Two-electron density-matrix bounds for the cyclopropenyl radical (C₃H₃), (9e, 9o)

The model geometry is Cs, with these bond lengths in Å: C1–C2, C2–C3 1.46; C1–C3 1.32; C1–H1, C3–H3 1.08; C2–H2 1.09. Angles: H2–C2–C1 129°, H1–C1–C2 148°. Dihedrals: C3–C2–C1–H1 178°, H2–C2–C1–C3 about 114°. H is the Coulomb Hamiltonian of 9 electrons in the 9 natural orbitals of a ²A′ CASSCF/def2-SVP solution, with 6 inner orbitals (4 a′, 2 a″) kept full. This finite model is defined by its integrals in double precision, and its lower bounds say nothing about the continuum.

Orbitals (Cs labels; main atomic weights):
1 (a′): σ(C–C, C–H); C1/C3 2s 37%, H1/H3 1s 36%
2 (a″): σ(C1–H1, C3–H3); H1/H3 1s 43%, C1/C3 2p 36%
3 (a′): σ(C1–C3); C1/C3 2p 86%
4 (a′): mixed; C1/C3 2p 86%, C2 2p 13%
5 (a′): on C2; C2 2p 69%, C1/C3 2p 13%
6 (a″): mixed; C1/C3 2p 99%
7 (a″): σ*(C–C, C–H); C1/C3 2s 42%, C1/C3 2p 39%
8 (a′): σ*(C1–H1, C3–H3); H1/H3 1s 55%, C1/C3 2s 23%
9 (a″): σ*(C–C, C–H); C1/C3 2p 50%, H1/H3 1s 39%

The determinant Φ with occupations |222210000⟩ and unpaired spins up lies at −115.1041 hartree. E is H's lowest doublet eigenvalue, in millihartree (mEh) from there, and −E will be called the correlation energy. How closely does each positivity condition bound E, and what does it forbid?

Energy bounds are rounded outwards (lower ones down, upper ones up). The gaps and percentages that follow come from the printed numbers, and are rounded down where marked ≥.

⟨H⟩ is linear in the one- and two-electron density matrices (the moments), so its minimum under conditions that every state obeys is a lower bound, here certified in interval arithmetic. The minimizing moments are called the optimum. With annihilators a, occupations n = a†a and their total N, ⟨B†B⟩ ≥ 0 for any linear combination B of monomials aa (D), a†a† (Q) or a†a (G). For aaa (T1) or a†aa (T2), the three-electron terms cancel in ⟨B†B + BB†⟩ ≥ 0. With S_z = S = 1/2, the sum rules are ⟨X(N↑ − 5)⟩ = ⟨X(N↓ − 4)⟩ = ⟨XS₊⟩ = 0 for X = 1 or a†a. They fix 10 ↑↑, 20 ↑↓ and 6 ↓↓ electron pairs, and 6, 20 and 10 hole pairs. The 2,423 distinct moments fill blocks of these sizes.
operators | A′ | A″
D, Q, ΔS_z = 0 | 41 | 40
D, Q, ΔS_z = ±1 | 16 | 20
G, ΔS_z = 0 | 82 | 80
G, ΔS_z = ±1 | 41 | 40
T1, ΔS_z = ±1/2 | 160 | 164
T1, ΔS_z = ±3/2 | 40 | 44
T2, ΔS_z = ±1/2 | 525 | 528
T2, ΔS_z = ±3/2 | 160 | 164

H couples Φ by V = 128 mEh to a function with occupations |222012000⟩ that lies Δ = 821 above it, so those two alone reach about Δ/2 − √(V² + Δ²/4) = −19. Full CI (4,420 ²A′ functions) gives a state Ψ with the leading weights |222210000⟩ 0.938, |222012000⟩ 0.019, |221111100⟩ 0.0066, |222102000⟩ 0.0051, |112210011⟩ 0.0033, |112210110⟩ 0.0025 and occupations 1.982, 1.981, 1.977, 1.942, 0.994, 0.066, 0.026, 0.018, 0.015. Ψ proves E ≤ −95.504 and is numerically exact, so a lower bound's gap to that is its own slack. Among cheaper upper bounds, CISD (235 functions) gives −91.0, CISDT (1,071 functions) gives −91.4 and CISDTQ (2,585 functions) gives −95.432, with excitations counted by orbital occupations.

In the ladder, Pauli caps each spin orbital at one electron. An eigenvalue is the least value of a condition's mean square over B with coefficients of norm 1, and the last column has those below −10⁻⁵ of the next two conditions, at each optimum.
conditions | E ≥ | gap | gap over −E | seconds | eigenvalues
D | −6235 | 6139.496 | 6429% | 4.1 | Q −3.5, G −16
D+Pauli | −3647 | 3551.496 | 3719% | 3.7 | Q −1.0, G −4.8
DQ | −914 | 818.496 | 857% | 3.4 | G −2.6, T1 −0.46
DG | −113.02 | 17.516 | 18% | 5.1 | Q −0.028, T1 −0.029
DQG | −107.89 | 12.386 | 13% | 5.3 | T1 −0.0061, T2 −0.0093
DQG+T1 | −98.77 | 3.266 | 3.4% | 10 | T2 −0.0020
DQG+T2 | −95.809 | 0.305 | 0.32% | 78 | T1 −0.00002
DQG+T1+T2 | −95.804 | 0.300 | 0.31% | 91 | –

D alone lets orbital 2 [σ(C1–H1, C3–H3)] hold 4.27 electrons, and Pauli closes 42% of the D gap.

The D+Pauli optimum violates Q, for example on orbitals 1 [σ(C–C, C–H)] and 2 [σ(C1–H1, C3–H3)]. For B = a†₁↑a†₂↑, B†B = (1−n₁↑)(1−n₂↑) = 1 − n₁↑ − n₂↑ + n₁↑n₂↑ has the rounded mean 0.000 in Ψ, but −0.986 in that optimum. In all, Q closes 77% of the D+Pauli gap. Imposing this inequality alone gives E ≥ −3632, or 0.5% of the gain from Q. All of Q on these 2 orbitals gives E ≥ −3209, or 16% of that gain.

The DQ optimum violates G, for example on orbitals 1 [σ(C–C, C–H)], 2 [σ(C1–H1, C3–H3)] and 4, 6 [mixed]. Take B₁ = a†₁↑a₄↓ and B₂ = a†₂↑a₆↓.
rounded mean of | Ψ | DQ
B₁†B₁ = (1−n₁↑)n₄↓ = n₄↓ − n₁↑n₄↓ | 0.007 | 0.075
B₂†B₂ = (1−n₂↑)n₆↓ = n₆↓ − n₂↑n₆↓ | 0.001 | 0.032
B₁†B₂ = a†₄↓a₁↑a†₂↑a₆↓ = −a†₂↑a†₄↓a₆↓a₁↑ | 0.000 | −0.407
In the last column the cross term's size exceeds the Cauchy–Schwarz limit √(0.075×0.032) = 0.049. For B = B₁ + B₂, ⟨B†B⟩ = 0.075 + 0.032 − 2×0.407 = −0.707, against 0.008 in Ψ. In all, G closes 98% of the DQ gap. Imposing this 2×2 block alone gains next to nothing. All of G on these 4 orbitals gives E ≥ −877, or 4.6% of the gain from G.

The DG optimum violates Q, for example on orbitals 2 [σ(C1–H1, C3–H3)] and 4, 6 [mixed]. Take B₁ = a†₆↑a†₆↓, B₂ = a†₄↑a†₄↓ and B₃ = a†₂↑a†₂↓.
rounded mean of | Ψ | DG
B₁†B₁ = (1−n₆↑)(1−n₆↓) = 1 − n₆↑ − n₆↓ + n₆↑n₆↓ | 0.960 | 0.953
B₂†B₂ = (1−n₄↑)(1−n₄↓) = 1 − n₄↑ − n₄↓ + n₄↑n₄↓ | 0.020 | 0.022
B₃†B₃ = (1−n₂↑)(1−n₂↓) = 1 − n₂↑ − n₂↓ + n₂↑n₂↓ | 0.004 | 0.010
B₁†B₂ = a₆↓a₆↑a†₄↑a†₄↓ = a†₄↑a†₄↓a₆↓a₆↑ | −0.136 | −0.146
B₁†B₃ = a₆↓a₆↑a†₂↑a†₂↓ = a†₂↑a†₂↓a₆↓a₆↑ | −0.018 | −0.063
B₂†B₃ = a₄↓a₄↑a†₂↑a†₂↓ = a†₂↑a†₂↓a₄↓a₄↑ | 0.003 | −0.002
For B = B₁ + 4B₂ + 3B₃, the last column gives ⟨B†B⟩ = 0.953 + 16×0.022 + 9×0.010 − 8×0.146 − 6×0.063 − 24×0.002 = −0.199, against 0.192 in Ψ. In all, Q closes 29% of the DG gap. Imposing this 3×3 block alone gives E ≥ −112.84, or 3.5% of the gain from Q. All of Q on these 3 orbitals gives E ≥ −112.81, or 4.1% of that gain.

The DQG optimum violates T1, for example on orbitals 1 [σ(C–C, C–H)], 3 [σ(C1–C3)], 4 [mixed] and 5 [on C2]. Take B₁ = a₅↓a₄↓a₃↓ and B₂ = a₅↓a₄↓a₁↓ (braces are anticommutators).
rounded mean of | Ψ | DQG
{B₁†, B₁} = n₃↓n₄↓n₅↓ + (1−n₃↓)(1−n₄↓)(1−n₅↓) = 1 − n₃↓ − n₄↓ − n₅↓ + n₃↓n₄↓ + n₃↓n₅↓ + n₄↓n₅↓ | 0.0019 | 0.0012
{B₂†, B₂} = n₁↓n₄↓n₅↓ + (1−n₁↓)(1−n₄↓)(1−n₅↓) | 0.0005 | 0.0006
{B₁†, B₂} = [n₄↓n₅↓ − (1−n₄↓)(1−n₅↓)]a†₃↓a₁↓ = −(1 − n₄↓ − n₅↓)a†₃↓a₁↓ | 0.0001 | 0.0028
In the last column the cross term's size exceeds the Cauchy–Schwarz limit √(0.0012×0.0006) = 0.0008. For B = B₁ − B₂, ⟨B†B + BB†⟩ = 0.0012 + 0.0006 − 2×0.0028 = −0.0038, against 0.0022 in Ψ. In all, T1 closes 74% of the DQG gap. Imposing this 2×2 block alone gives E ≥ −107.86, or 0.3% of the gain from T1. All of T1 on these 4 orbitals gives E ≥ −107.79, or 1.1% of that gain.

The DQG optimum violates T2, for example on orbitals 1 [σ(C–C, C–H)], 2 [σ(C1–H1, C3–H3)] and 4 [mixed]. Take B₁ = a†₁↑a₄↓a₂↓ and B₂ = a†₂↑a₄↓a₁↓.
rounded mean of | Ψ | DQG
{B₁†, B₁} = (1−n₁↑)n₂↓n₄↓ + n₁↑(1−n₂↓)(1−n₄↓) = n₁↑ − n₁↑n₂↓ − n₁↑n₄↓ + n₂↓n₄↓ | 0.0044 | 0.0050
{B₂†, B₂} = n₁↓(1−n₂↑)n₄↓ + (1−n₁↓)n₂↑(1−n₄↓) | 0.0054 | 0.0014
{B₁†, B₂} = −[n₄↓ + (1−n₄↓)]a†₂↑a†₂↓a₁↓a₁↑ = −a†₂↑a†₂↓a₁↓a₁↑ | −0.0035 | −0.0042
In the last column the cross term's size exceeds the Cauchy–Schwarz limit √(0.0050×0.0014) = 0.0026. For B = B₁ + B₂, ⟨B†B + BB†⟩ = 0.0050 + 0.0014 − 2×0.0042 = −0.0020, against 0.0028 in Ψ. In all, T2 closes 98% of the DQG gap. Imposing this 2×2 block alone gains next to nothing. All of T2 on these 3 orbitals gives E ≥ −107.85, or 0.3% of the gain from T2.

T2 closes 91% of the DQG+T1 gap. Its eigenvalue −0.0020 at that optimum belongs to B = 0.31 a†₁↓a₂↓a₂↑ + 0.28 a†₆↑a₇↑a₄↑ + 0.25 n₇↑a₃↑ − 0.23 a†₂↓a₂↑a₁↓ − 0.20 n₈↓a₁↑ + …

The optima's moments, here and above, are uncertified. In this selection, n with no arrow counts both spins, and S is an orbital's spin.
rounded mean of | Ψ | DQG+T1+T2 | DQG+T1 | DQG | DQ
n₁ | 1.982 | 1.982 | 1.981 | 1.978 | 1.174
n₂ | 1.981 | 1.981 | 1.980 | 1.976 | 1.083
n₃ | 1.977 | 1.976 | 1.974 | 1.974 | 1.329
n₄ | 1.942 | 1.941 | 1.939 | 1.929 | 1.284
n₅ | 0.994 | 0.994 | 0.993 | 0.991 | 0.956
n₆ | 0.066 | 0.066 | 0.070 | 0.082 | 0.760
n₇ | 0.026 | 0.026 | 0.028 | 0.028 | 0.726
n₈ | 0.018 | 0.018 | 0.020 | 0.023 | 0.921
n₉ | 0.015 | 0.015 | 0.016 | 0.018 | 0.769
a†₆↑a†₆↓a₄↓a₄↑ | −0.136 | −0.136 | −0.136 | −0.142 | −0.193
a†₇↑a†₇↓a₃↓a₃↑ | −0.048 | −0.048 | −0.047 | −0.048 | −0.159
a†₈↑a†₈↓a₂↓a₂↑ | −0.042 | −0.042 | −0.039 | −0.041 | −0.151
S₄·S₆ | −0.006 | −0.006 | −0.006 | −0.005 | 0.057
S₃·S₇ | −0.005 | −0.005 | −0.005 | −0.005 | 0.121

So −95.804 ≤ E ≤ −95.504. CISD provably holds at least 91.0/107.89 ≥ 84.3% of the correlation energy by DQG, and 91.0/95.804 ≥ 94.9% by DQG+T1+T2.